Density-matrix conditions for an acyclic C₉H₁₁ radical in the extended Hubbard model

The molecule is C₉H₁₁, with the SMILES [CH2]C(=C)C=CC(=C)C=C. Its nine carbons, numbered in that order, have one π orbital each, and the eight bonds are 1–2–3, 4–5–6–7, 8–9, 2–4 and 6–8. The Hamiltonian is H = −t Σ hᵢⱼ + U Σ nᵢ↑nᵢ↓ + V Σ (nᵢ − 1)(nⱼ − 1), where hᵢⱼ = Σσ (c†ᵢσ cⱼσ + h.c.) hops along a bond. Here t = 1, U = 3 and V = 0.5 on the bonds, so energies are in units of t.

We bound E₀, the lowest energy of this finite lattice model with nine π electrons and any spin, by minimizing ⟨H⟩ under conditions that every two-electron density matrix obeys. The dual solutions are verified in interval arithmetic.

Bounds are rounded outwards (lower ones down, upper ones up). Gaps, gains and their percentages come from the printed numbers.

The Hückel levels are ±2.036, ±1.691, ±0.884, ±0.465 and 0, so nine free electrons leave an open shell, with one in the orbital at 0. The best determinant found gives E₀ ≤ −5.244 and a Lanczos vector of spin 1/2 over 15,876 determinants gives E₀ ≤ −5.986, a correlation energy of 0.742.

Averaged over spin rotations and the symmetry (1↔3), the one- and two-electron density matrices have 1218 distinct entries, which fix ⟨H⟩ and are tied by ⟨Σnᵢ⟩ = 9 and ⟨c†c(Σnᵢ − 9)⟩ = 0. Condition D asks for ⟨A†A⟩ ≥ 0 for every combination A of products cc, which gives blocks of 45 singlet and 36 triplet pairs. Alone, it lets all 36 electron pairs take the ground state of two electrons with the one-body terms divided by 8, after the products of charges are expanded. That energy is at least −0.7393 for a singlet and −0.7389 for a triplet, so E₀ ≥ 4 + 36×(−0.7393) = −22.6148. This puts 5.18 electrons in one orbital.

Q does the same for c†c†, and G for c†c less a constant, with 81 charge and 81 spin operators. T1 and T2 ask for ⟨A†A + AA†⟩ ≥ 0 with A made of ccc or of c†cc, in which three-electron terms cancel. Here their terms lie on at most two atoms or on one of the 9 connected triples. Symmetry splits the blocks further.

conditions | largest block | seconds | E₀ ≥ | gap/correlation energy
DQ | 37 | 1.1 | −7.050 | 143%
DG | 65 | 3.4 | −6.193 | 28%
DQG | 65 | 4.0 | −6.152 | 22%
DQG + T1 | 72 | 4.8 | −6.088 | 14%
DQG + T2 terms within a bond | 65 | 3.9 | −6.152 | 22%
DQG + T2 terms on any two atoms | 179 | 6.7 | −6.073 | 12%
DQG + T1 + T2 | 224 | 11 | −6.042 | 7.5%
DQG at Sᶻ = ½, without the spin average | 129 | 51 | −6.110 | 17%

The optima found violate the missing conditions by these lowest eigenvalues, for A with a unit vector of coefficients over distinct products of spin orbitals.

optimum | Q (singlet, triplet) | G (charge, spin) | T1 (spin ½, 3/2) | T2 (spin ½, 3/2)
D | −3.5, −3.5 | −15, −18 | −3.4, −1.3 | −12, −12
DQ | imposed | −0.63, −0.31 | −0.16, −0.058 | −0.53, −0.26
DG | −0.047, −0.0085 | imposed | −0.046, −0.025 | −0.066, −0.027
DQG | imposed | imposed | −0.012, −0.023 | −0.027, −0.024
DQG + T1 | imposed | imposed | imposed | −0.027, −0.0099

A most violated T2 operator at the DQG optimum has 6%, 94% and 0% of its weight on one, two and three atoms. Of the 0.110 that T1 and T2 gain together, T1 alone brings 58% and T2 within bonds 0%. Taking one block out of DQG lowers its unrounded bound by 0.586 for G's charge block, 0.206 for G's spin block, 0.036 for D's singlets and 0.036 for Q's singlets, and by under 0.001 for D's triplets or Q's triplets. Some of the uncertified optimal moments compare with the symmetry-averaged trial state's as follows.

moment | DQ | DQG | all five | trial state
⟨n₁↑n₁↓⟩ | 0.071 | 0.079 | 0.082 | 0.086
⟨n₂↑n₂↓⟩ | 0.123 | 0.155 | 0.164 | 0.166
⟨n₄↑n₄↓⟩ | 0.110 | 0.133 | 0.139 | 0.142
⟨n₅↑n₅↓⟩ | 0.108 | 0.135 | 0.142 | 0.144
⟨n₆↑n₆↓⟩ | 0.118 | 0.150 | 0.161 | 0.163
⟨h₁₂⟩ | 1.149 | 1.122 | 1.121 | 1.139
⟨h₂₄⟩ | 0.727 | 0.787 | 0.775 | 0.724
⟨h₄₅⟩ | 1.460 | 1.399 | 1.426 | 1.463
⟨h₅₆⟩ | 0.721 | 0.820 | 0.805 | 0.760
⟨h₆₇⟩ | 1.418 | 1.356 | 1.384 | 1.428
⟨S₁·S₂⟩ | −0.434 | −0.310 | −0.293 | −0.290
⟨S₂·S₄⟩ | −0.183 | −0.154 | −0.133 | −0.106
⟨S₄·S₅⟩ | −0.571 | −0.403 | −0.404 | −0.418
⟨S₅·S₆⟩ | −0.183 | −0.157 | −0.140 | −0.117
natural occupation 4 | 1.845 | 1.703 | 1.698 | 1.738
natural occupation 5 | 1.000 | 1.000 | 1.000 | 1.000
natural occupation 6 | 0.155 | 0.297 | 0.302 | 0.262

As the electron number N varies, the first three rungs give these lower bounds.

N | best determinant | trial spin | E₀ ≤ | DQ | DG | DQG | last gap/correlation energy
7 | −6.447 | 1/2 | −7.163 | −8.130 | −7.450 | −7.381 | 30%
8 | −6.001 | 0 | −6.672 | −7.877 | −7.106 | −7.028 | 53%
9 | −5.244 | 1/2 | −5.986 | −7.050 | −6.193 | −6.152 | 22%
10 | −3.001 | 0 | −3.672 | −4.877 | −4.361 | −4.028 | 53%
11 | −0.447 | 1/2 | −1.163 | −2.130 | −1.942 | −1.381 | 30%